The dipole polarizability of a Coulomb tail with a modified core, in three dimensions

One particle moves in the 3D continuum with H = −½∇² + V and V = 3/r − 5/(r + 1/4). The positive function ψ = (1 + 4r) exp(−r) solves Hψ = Eψ with E = −1/2, and so is the ground state. For W = r cos θ, bound α = 2⟨Wψ|(H − E)⁻¹|Wψ⟩/⟨ψ|ψ⟩ from both sides, using only averages in ψ. Bounds are rounded outwards. Widths are taken from the printed bounds; other table entries, intermediate steps and diagnostics use unrounded values.

As an exception, percentages come from the printed numbers.

The density ψ² has ⟨r⟩ = 291/122, ⟨r²⟩ = 423/61, ⟨r³⟩ = 2895/122 and ⟨r⁴⟩ = 11385/122. With u = rψ′/ψ, ⟨u²⟩ = 207/61, ⟨u²r⟩ = 1575/122 and ⟨u²r²⟩ = 6705/122, and by parts ⟨2urᵏ⟩ = −(k + 3)⟨rᵏ⟩. The angular factor Y = cos θ has mean square 1/3, and −r²∇²Y = 2Y.

For a trial response Fψ, the energy above E is ½⟨|∇F|²⟩, so Hylleraas's principle reads α ≥ ⟨4FW − |∇F|²⟩. With F = f(r)Y this is (1/3)⟨4fr − f′² − 2f²/r²⟩. The best multiple of r gives Kirkwood's α ≥ (1/3)×(846/61)²/3 = 79524/3721 ≈ 21.37. Adding r² gives the matrix [3, 582/61; 582/61, 2538/61] and source v = (846/61, 2895/61), so f = 25681r/6985 + 4157r²/13970 and α ≥ (1/3)×65.1123 ≈ 21.704.

From above, take any flow J that carries the induced charge, −∇·(ψ²J) = 2ψ²W. Then ⟨4FW − |∇F|²⟩ = ⟨|J|² − |J − ∇F|²⟩, so α ≤ ⟨|J|²⟩ (Thomson's principle), with no need for a gap. For J = aY r̂ + br∇Y, any a(r) fixes 2b = 2r² + ra′ + (2 + 2u)a, and α ≤ (1/3)⟨a² + 2b²⟩. A purely angular flow gives α ≤ (2/3)⟨r⁴⟩ = 3795/61 ≈ 62.22. For a = c, the bound is (1/6)[22770/61 − 2×(2538/61)c + Bc²], with B = 4×(207/61) − 6 = 462/61. At c = 423/77 it is α ≤ 113286/4697 ≈ 24.12. Two terms have B = [462/61, 1404/61; 1404/61, 5373/61] and the source 3v, so a = 8907/3155 + 8317r/9465 and α ≤ 8385223/384910 ≈ 21.785.

With n terms on each side (powers 1, 2, 3, 4, … in f, and one lower in a):
n | ms | α ≥ | α ≤ | width/α
1 | 1 | 21.3 | 24.2 | 13%
2 | 2 | 21.704 | 21.785 | 0.37%
3 | 4 | 21.741 | 21.772 | 0.14%
4 | 10 | 21.753 | 21.767 | 0.064%
6 | 18 | 21.7601 | 21.7637 | 0.017%
8 | 31 | 21.7615 | 21.7628 | 0.0060%
12 | 70 | 21.76207 | 21.76230 | 0.0011%

Before rounding, the width is exactly ⟨|J − ∇F|²⟩. The flow accounts for 84% of it at n = 1 and 28% at n = 2. Kirkwood's value, 79524/3721, is 1.8% too low. Read backwards with the last row, Unsöld's α ≤ 2⟨W²⟩/Δ limits the gap Δ from E to this channel's spectrum to at most 0.2125. The continuum is 1/2 above E, so the channel holds a bound state.